Temple's bound for an excited level of HeH₇⁸⁺ as a piece of the honeycomb lattice

Nuclei 1–8, of charges 1, 2, 1, 1, 1, 1, 1, 1, are fixed in the xy plane at (0,0), (0,2), (0,4), (2,0), (2,2), (2,4), (3,1) and (3,3), with x in units of 0.6 and y in units of 0.6√3. An electron in ℝ³, at distances r₁, …, r₈ from them, has H = −½Δ − 1/r₁ − 2/r₂ − 1/r₃ − … − 1/r₈ in atomic units. We enclose the lowest level E that transforms like y under C₂v, about the centroid, from a trial function's mean ⟨H⟩ and variance σ².

Bounds are rounded outwards (lower ones down, upper ones up), and gaps come from the printed numbers. Each basis's ⟨H⟩ and Eckart's numerator are rounded up, and ρ and Eckart's denominator down.

The point group C₂v makes the sites within {1,3}, {4,6} and {7,8} equivalent. The distances, which the sums use unrounded, are
site | to 1 | to 2 | to 3 | to 4 | to 5 | to 6 | to 7 | to 8 | others' charge/distance, summed
1 | 0 | 2.08 | 4.16 | 1.2 | 2.4 | 4.33 | 2.08 | 3.6 | 3.44
2 | 2.08 | 0 | 2.08 | 2.4 | 1.2 | 2.4 | 2.08 | 2.08 | 3.59
4 | 1.2 | 2.4 | 4.33 | 0 | 2.08 | 4.16 | 1.2 | 3.17 | 3.77
5 | 2.4 | 1.2 | 2.4 | 2.08 | 0 | 2.08 | 1.2 | 1.2 | 5.13
7 | 2.08 | 2.08 | 3.6 | 1.2 | 1.2 | 3.17 | 0 | 2.08 | 4.18

All trial functions below have E's symmetry. If ρ is at most the next level of that symmetry, then ⟨(H−E)(H−ρ)⟩ ≥ 0, so E ≥ ⟨H⟩ − σ²/(ρ − ⟨H⟩) once ⟨H⟩ < ρ. Birman–Schwinger with N Sturmian shells on each of the 8 sites and a bounded tail certifies these floors under the first three such levels:
N | lowest | second | third | time
2 | −7.04 | −6.78 | −6.57 | 30 ms
4 | −4.88 | −4.06 | −3.69 | 30 ms
6 | −4.60 | −3.64 | −3.26 | 90 ms
8 | −4.56 | −3.57 | −3.16 | 0.3 s
12 | −4.544 | −3.541 | −3.133 | 4.5 s
So take ρ = −3.55.

As a first trial function u, add up
e^(−0.25rᵢ²) + 4e^(−1.2rᵢ²) + 2e^(−8rᵢ²) for i = 1, and its negative for i = 3;
−e^(−0.25rᵢ²) + 8e^(−1.2rᵢ²) + 3e^(−8rᵢ²) for i = 4, and its negative for i = 6;
3e^(−0.25rᵢ²) + 10e^(−1.2rᵢ²) + 3e^(−8rᵢ²) for i = 7, and its negative for i = 8.
With T = −½Δ and V = T − H, normalized u has ⟨T⟩ = 1.243, ⟨V⟩ = 5.560, ‖Tu‖² = 3.519, 2⟨Tu,Vu⟩ = 17.647 and ⟨V²⟩ = 33.669. So ⟨H⟩ is in [−4.317, −4.316] and σ² = ‖Hu‖² − ⟨H⟩² ≈ 3.519 − 17.647 + 33.669 − 18.630, from unrounded integrals, is at most 0.912, which gives E ≥ −4.317 − 0.912/0.766 ≥ −5.51.

Now give each site Gaussians with exponents 0.025×2.5ʲ, j = 0–32 for s, 0–16 for p, 0–7 for d and 2–5 for f, and keep their combinations of that symmetry; the interval integrals take 44 s. Temple uses the Ritz vector, and Lehmann's bound is Temple's maximized over the basis, which grows in j or in angular momentum, whichever gives the smaller σ². The split is the percentage of σ² within 0.08 of a site, from 0.08 to 0.8, and beyond 0.8 (uncertified).
basis | size | ⟨H⟩ | σ² ≤ | split | Temple | Lehmann | its gap/(−E)
s, j≤4 | 15 | −4.306 | 1.25 | 30/49/21 | −5.96 | −5.85 | 34%
s, j≤7 | 24 | −4.348 | 0.734 | 45/29/26 | −5.27 | −5.21 | 19%
sp, j≤7 | 88 | −4.535 | 0.331 | 82/13/5 | −4.88 | −4.81 | 6.1%
sp, j≤11 | 132 | −4.5365 | 0.0836 | 67/14/19 | −4.622 | −4.613 | 1.7%
sp, j≤16 | 187 | −4.5365 | 0.0349 | 20/34/46 | −4.572 | −4.563 | 0.58%
spd, j≤16 | 275 | −4.53980 | 0.00696 | 81/7/12 | −4.5469 | −4.5465 | 0.15%
spd, j≤21 | 290 | −4.53980 | 0.00201 | 34/23/43 | −4.5419 | −4.5415 | 0.037%
spdf, j≤21 | 354 | −4.539891 | 0.000743 | 78/9/13 | −4.54065 | −4.54059 | 0.015%
spdf, j≤26 | 369 | −4.539891 | 0.000226 | 29/28/43 | −4.54012 | −4.54008 | 0.0042%
spdf, j≤32 | 387 | −4.539891 | 0.000173 | 7/37/56 | −4.54007 | −4.54002 | 0.0028%
In the last row Temple's bound is 0.000173/0.990 ≈ 0.00017 under ⟨H⟩, and beats the Sturmian floor −4.544.

Raising the top exponent from 15 to 596 divides σ² by 4.0 and lifts Temple's bound by 0.26, while the unrounded ⟨H⟩ moves by 0.0008. A missing cusp costs variance in proportion to (charge × ψ)² at the site. The best ψ has |ψ| = 0.24 at {1,3}, |ψ| < 0.0001 at {2}, |ψ| = 0.38 at {4,6}, |ψ| < 0.0001 at {5} and |ψ| = 0.42 at {7,8}, which, counting every site, predicts shares of 15%, <1%, 38%, <1% and 47%; within 0.08 of the sites, the row sp, j≤7 has 15%, <1%, 38%, <1% and 46%.

Leaving out some of the 387 functions moves the two unrounded bounds as follows:
left out | ⟨H⟩ rises by | Lehmann falls by
j>11 | 3.5×10⁻⁶ | 0.049
exponents up to 0.0625 | 1.5×10⁻⁷ | 1.5×10⁻⁶
p | 0.0035 | 0.030
d | 0.00030 | 0.0036
f | 8.9×10⁻⁵ | 0.00087
those on {1,3} | 0.0047 | 0.0063
those on {2} | 0.00072 | 0.0055
those on {4,6} | 0.010 | 0.15
those on {5} | 0.00027 | 0.0052
those on {7,8} | 0.013 | 0.014

The second level's floor from N = 2, −6.78, is under E itself and can't serve as ρ. With ρ = −4.06 from N = 4, Temple's last gap would be 0.00036 in place of 0.00017. Lehmann's method with two levels under ρ = −3.14 gives E ≥ −4.53999. Its floor for the second level of this symmetry, with the second Ritz value, puts that level in [−3.53461, −3.53442], which is [1.00528, 1.00557] above E. By Eckart's inequality, at most (⟨H⟩ − E)/(ρ − E) ≤ 9.9×10⁻⁵/0.989 ≤ 0.00011 of the last Ritz vector's squared norm lies outside the true state. Altogether −4.53999 ≤ E ≤ −4.539891.